Weighted Anderson clusters for the spin-½ Heisenberg zigzag ladder with unequal legs

Each cell n ∈ ℤ has spins aₙ and bₙ of length ½ (ħ = 1), and

H = Σₙ [aₙ·bₙ + bₙ·aₙ₊₁ + 0.5 aₙ·aₙ₊₁ + 0.25 bₙ·bₙ₊₁].

Bound the ground-state energy per cell, e, by sharing each coupling among its copies in a finite cluster, equally and then optimally.

Gaps come from the printed, rounded bounds.

If the translates of K add up to H, then e is at least K's lowest level. All bounds are verified and rounded outwards. On the consecutive sites a₁, b₁, a₂, b₂ (written a₁…b₂), equal shares give

K = (1/2) (a₁·b₁ + a₂·b₂ + a₁·a₂) + b₁·a₂ + (1/4) b₁·b₂.

For total spin 0, with a₁ + b₁ of length 0 or 1, the matrix is [[−3/4, √3/16], [√3/16, −5/8]]. The sectors of K begin at −0.8125 for total spin 0 (2 multiplets), −0.766 for 1 (3) and 0.6875 for 2 (1). So e ≥ −0.8125.

On a₁…a₃, equal shares give

K = (1/2) (a₁·b₁ + a₂·b₂ + b₁·a₂ + b₂·a₃) + (1/4) (a₁·a₂ + a₂·a₃ + b₁·b₂).

The sectors of K begin at −0.839 for total spin ½ (5 multiplets), −0.3125 for 3/2 (4) and 0.6875 for 5/2 (1). So e ≥ −0.839.

The lowest multiplet has ⟨a₁·b₁⟩ = −0.64 and ⟨a₂·b₂⟩ = −0.30; ⟨b₁·a₂⟩ = −0.30 and ⟨b₂·a₃⟩ = −0.64. To first order, moving part of a positive coupling to a copy with a higher mean raises the level. Optimizing and rounding gives

K = (1/3) a₁·b₁ + (2/3) a₂·b₂ + (2/3) b₁·a₂ + (1/3) b₂·a₃ + 0.25 a₁·a₂ + 0.25 a₂·a₃ + 0.25 b₁·b₂.

The sectors of K begin at −(16 + √481)/48 ≈ −0.7902 for total spin ½, −0.540 for 3/2 and 0.6875 for 5/2. So e ≥ −0.791.

Matrix-product states of bond dimension χ give e ≤ −0.753 (χ = 2), −0.7653 (χ = 4), −0.7660 (χ = 8) and −0.7662 (χ = 16 to 48). For 12 of the 22 clusters tried, picked by their results, the table has the lower bound with equal shares, that level's total spin, and the bound with optimized shares. A gap is the distance to −0.7662 as a fraction of |e| ≈ 0.7662.

cluster | spins | states | equal shares | total spin | gap | optimized | gap | time
a₁…b₂ | 4 | 16 | −0.8125 | 0 | 6.0% | −0.8125 | 6.0% | 0.01 s
a₁…a₃ | 5 | 32 | −0.839 | ½ | 9.5% | −0.791 | 3.2% | 0.01 s
a₁…b₃ | 6 | 64 | −0.80401 | 0 | 4.9% | −0.791 | 3.2% | 0.02 s
a₁…a₄ | 7 | 128 | −0.821 | ½ | 7.2% | −0.781 | 1.9% | 0.02 s
a₁…b₄ | 8 | 256 | −0.801 | 0 | 4.5% | −0.781 | 1.9% | 0.07 s
a₁…a₅ | 9 | 512 | −0.811 | ½ | 5.8% | −0.7752 | 1.2% | 0.09 s
a₁…b₅ | 10 | 1024 | −0.798 | 0 | 4.2% | −0.7752 | 1.2% | 0.5 s
a₁…a₆ | 11 | 2048 | −0.804 | ½ | 4.9% | −0.7725 | 0.82% | 0.4 s
a₁…b₆ | 12 | 4096 | −0.796 | 0 | 3.9% | −0.7725 | 0.82% | 3 s
a₁…a₇ | 13 | 8192 | −0.799 | ½ | 4.3% | −0.7708 | 0.60% | 2 s
b₁…b₇ | 13 | 8192 | −0.815 | ½ | 6.4% | −0.7709 | 0.61% | 2 s
a₁…b₇ | 14 | 16384 | −0.794 | 0 | 3.6% | −0.7708 | 0.60% | 20 s

So −0.7708 ≤ e ≤ −0.7662. The lower bound comes from the row a₁…a₇, by a separate certificate that is not printed. Optimized, a₁…a₃ already beats the −0.794 of 14 spins with equal shares. On a₁…a₆ optimizing gains 0.0315. With the rest kept equal, reweighting aₙ·bₙ and bₙ·aₙ₊₁ alone recovers 98% of the unrounded gain; aₙ·aₙ₊₁ alone, 3%; bₙ·bₙ₊₁ alone, 0.3% (separate gains need not add up).

On a₁…b₇, the rounded shares below, listed from left to right, prove e ≥ −0.7734. This cluster's −0.7708 in the table above uses the shares before rounding. At the optimum, some state of the lowest level gives all copies of a term one mean. The means are uncertified.

term | copies' means at equal shares | new shares | common mean at the optimum | trial state
aₙ·bₙ | −0.48, −0.23, −0.14, −0.12, −0.16, −0.30, −0.56 | 0.04, 0.15, 0.27, 0.27, 0.2, 0.07, 0 | −0.433 | −0.625
bₙ·aₙ₊₁ | −0.50, −0.66, −0.69, −0.68, −0.61, −0.40 | 0.08, 0.21, 0.29, 0.25, 0.14, 0.03 | −0.433 | −0.228
aₙ·aₙ₊₁ | 0.23, 0.14, 0.08, 0.07, 0.06, 0.05 | 0.04, 0.09, 0.14, 0.13, 0.08, 0.02 | 0.128 | 0.117
bₙ·bₙ₊₁ | 0.07, 0.07, 0.07, 0.10, 0.16, 0.21 | 0.02, 0.06, 0.08, 0.06, 0.02, 0.01 | 0.128 | 0.117

Periodic rings have the uncertified energies per cell −0.7724 for 6 cells (below [−0.7708, −0.7662]), −0.770750 for 7 (inside) and −0.7697 for 8 (inside).

With coupling J on bₙ·bₙ₊₁, the cluster a₁…a₃ has these rounded best shares. The upper bounds use χ ≤ 16.

J | equal-share bound | shares of aₙ·bₙ | bₙ·aₙ₊₁ | aₙ·aₙ₊₁ | e ≥ | e ≤
0.125 | −0.84375 | 0.4, 0.6 | 0.6, 0.4 | 0.25, 0.25 | −0.814 | −0.782
0.375 | −0.842 | 0.25, 0.75 | 0.75, 0.25 | 0.25, 0.25 | −0.772 | −0.754
0.5 | −0.855 | 0.25, 0.75 | 0.75, 0.25 | 0.25, 0.25 | −0.75 | −0.749999
0.75 | −0.917 | 0.05, 0.95 | 0.95, 0.05 | 0.25, 0.25 | −0.823 | −0.768